Sums of squares for the gap of a qubit chain with a matrix-product ground state

On an infinite chain with the states |0⟩, |1⟩, Ω has amplitudes ⋯A(s₁)A(s₂)⋯, where
A(0) = [[3,1], [−1,0]]
A(1) = [[1,2], [−1,−1]]
In H = Σhᵢ, each h projects 3 adjacent sites on the kernel of their density matrix in Ω. Bound the bulk gap Δ.

All bounds are rounded outwards (lower ones down, upper ones up). The percentage width comes from the printed bounds, as does the percentage after “at least”, which is rounded down.

The entries of A(s₁)A(s₂)A(s₃) give the 3-site states that occur in Ω:
(1,1): 21|000⟩ + 5|001⟩ + |010⟩ − 3|011⟩ + 2|100⟩ − 3|110⟩ − |111⟩
(1,2): 8|000⟩ + 13|001⟩ + 2|010⟩ − |011⟩ + |100⟩ + |101⟩ − |110⟩ − 2|111⟩
(2,1): −8|000⟩ − 2|001⟩ − |010⟩ + |011⟩ − 5|100⟩ − |101⟩ + |110⟩ + |111⟩
(2,2): −3|000⟩ − 5|001⟩ − |010⟩ − 2|100⟩ − 3|101⟩ + |111⟩
They span 4 of 8 dimensions. Products of length 2 span all 2×2 matrices and 3 sites have exactly 4 zero-energy states. So on any longer stretch those differ only by their end indices, and Ω is the infinite chain's only one. The range of h, split into the parts P that it does not mix, is the orthogonal complement, spanned by these orthogonal vectors (squared norms in brackets):
P₁: φ₁ = |011⟩ − |110⟩ (2); φ₂ = 2|000⟩ + 7|011⟩ − 2|101⟩ + 7|110⟩ (106)
P₂: φ₃ = |010⟩ + |111⟩ (2); φ₄ = 2|001⟩ − 7|010⟩ + 2|100⟩ + 7|111⟩ (106)

The transfer map E(X) = ΣA(s)XA(s)ᵀ is [[10,5,5,5], [−4,−1,−3,−2], [−4,−3,−1,−2], [2,1,1,1]] on X₁₁,X₁₂,X₂₁,X₂₂. From x²(x − 2)(x − 7) = 0 its top eigenvalue is λ = 7, with left eigenvector L = [[2,1], [1,1]] and right R = [[5,−2], [−2,1]]. The next in modulus is 2, so the correlation length is 0.798.

Upper bound. Superpose, with phases zˣ = e^(ikx), the states in which site x has B in place of A, where B(0) = 0, B(1) = 2e₁₁ − e₂₁ in matrix units eᵢⱼ. A term of H feels only the copies with B under it, and each φ contributes:
φ | N = ⟨φ|BAA + zABA + z²AAB⟩ | tr(N†LNR)/‖φ‖²
φ₁ | (−2+5z−z²)e₁₁ + (−2+10z)e₁₂ + (1+z)e₂₁ + (1−3z)e₂₂ | 53 − 42 cos k + 9 cos 2k
φ₂ | (6+35z−9z²)e₁₁ + (−6+70z)e₁₂ + (−3−35z+6z²)e₂₁ + (3−35z)e₂₂ | 1675/53 − (210/53) cos k − (441/53) cos 2k
φ₃ | (−2+15z−2z²)e₁₁ + 5ze₁₂ + (1−7z+z²)e₂₁ − 4ze₂₂ | 1189/2 − 336 cos k + 25 cos 2k
φ₄ | (18−105z+12z²)e₁₁ + (12−35z)e₁₂ + (−9+35z−3z²)e₂₁ − 6e₂₂ | 59825/106 − (15960/53) cos k + (1089/53) cos 2k
The sum 65905/53 − (36204/53) cos k + (2450/53) cos 2k, over λ³tr(LR) = 2401, is the energy per site: 0.2527 at k = 0. Copies 0,1,2,3 sites apart overlap by 25/49, −1/343, 25/2401, 50/16807, and the Fourier sum of all overlaps is the squared norm per site, 183/343. So Δ ≤ 0.474. The single mode Σₓe^(ikx)(Oₓ − ⟨O⟩)Ω with O = |1⟩⟨0| and k = 0 gives 0.476. Optimizing B on 1, 2, 3, 4, 5, 6 sites (4, 8, 16, 32, 64, 128 parameters, 0.1 s) gives Δ ≤ 0.471699, 0.471699, 0.471699, 0.471699, 0.471699, 0.471699 at k = 0.

A short certificate, checked exactly, is M = (1/2){h₁,h₂} + (1/2){h₂,h₃} + {h₁,h₃} + (7/53)h₁ + (14/53)h₂ + (7/53)h₃ ≥ 0, with h² = h. The anticommutators have total weight 1 at each distance up to 2, as in H², and farther terms commute and have products ≥ 0. So the translates of M add up to at most H² − (25/53)H, and Δ ≥ 25/53.

Lower bounds. Let εₘ be the least nonzero level of m consecutive terms with open ends. Terms more than 2 apart commute, so their products are ≥ 0, and ‖h‖ ≤ 1. Squaring the block and adding its translates, as Knabe did, then gives Δ ≥ (mεₘ − 2²)/(m − 2). More flexibly, a semidefinite program makes Σᵢⱼhᵢhⱼ/(m − |i − j|) − γΣhᵢ/m + Y⊗1 − 1⊗Y ≥ 0 on the block, where Y acts on the excited states of m − 1 terms, within each class of strings that they connect. Over all translates Y cancels and only distant products are missing, so H² ≥ γH and Δ ≥ γ.
m | largest matrix | εₘ ≥ | Knabe | unknowns in Y | γ | seconds
3 | 16 | 0.6264 | none | 42 | 0.471698 | 0.02
4 | 32 | 0.5725 | none | – | not run | <0.01
5 | 64 | 0.5424 | none | – | not run | <0.01
6 | 128 | 0.5240 | none | – | not run | 0.02
7 | 256 | 0.5119 | none | – | not run | 0.07
8 | 512 | 0.5035 | 0.00466 | – | not run | 0.5

What mattered at m = 3. Each version of that inequality is limited by a worst block state (uncertified), whose products at distance 0, 1, … add up to about the best γ, in units of its energy. With Y = 0 it has 25, 50, 25% of its energy on successive terms (averaged over degenerate states), whereas Y forces equal shares.
version | % of its energy in the leading parts of h | products by distance | γ
Y = 0 | P₂: 73, P₁: 27 | 1.000, −0.560, ≈0 | 0.439
full | P₂: 96, P₁: 4 | 1.000, −0.528, ≈0 | 0.471698
The best trial state puts 4, 96% of its energy in P₁, P₂.

So 25/53 ≤ Δ ≤ 0.471699, a width of under 0.001% of the upper bound. The level ε₈ exceeds Δ by at least 6.7%. A ring of 14 sites has gap 0.472 (uncertified), but these bounds are for the infinite chain.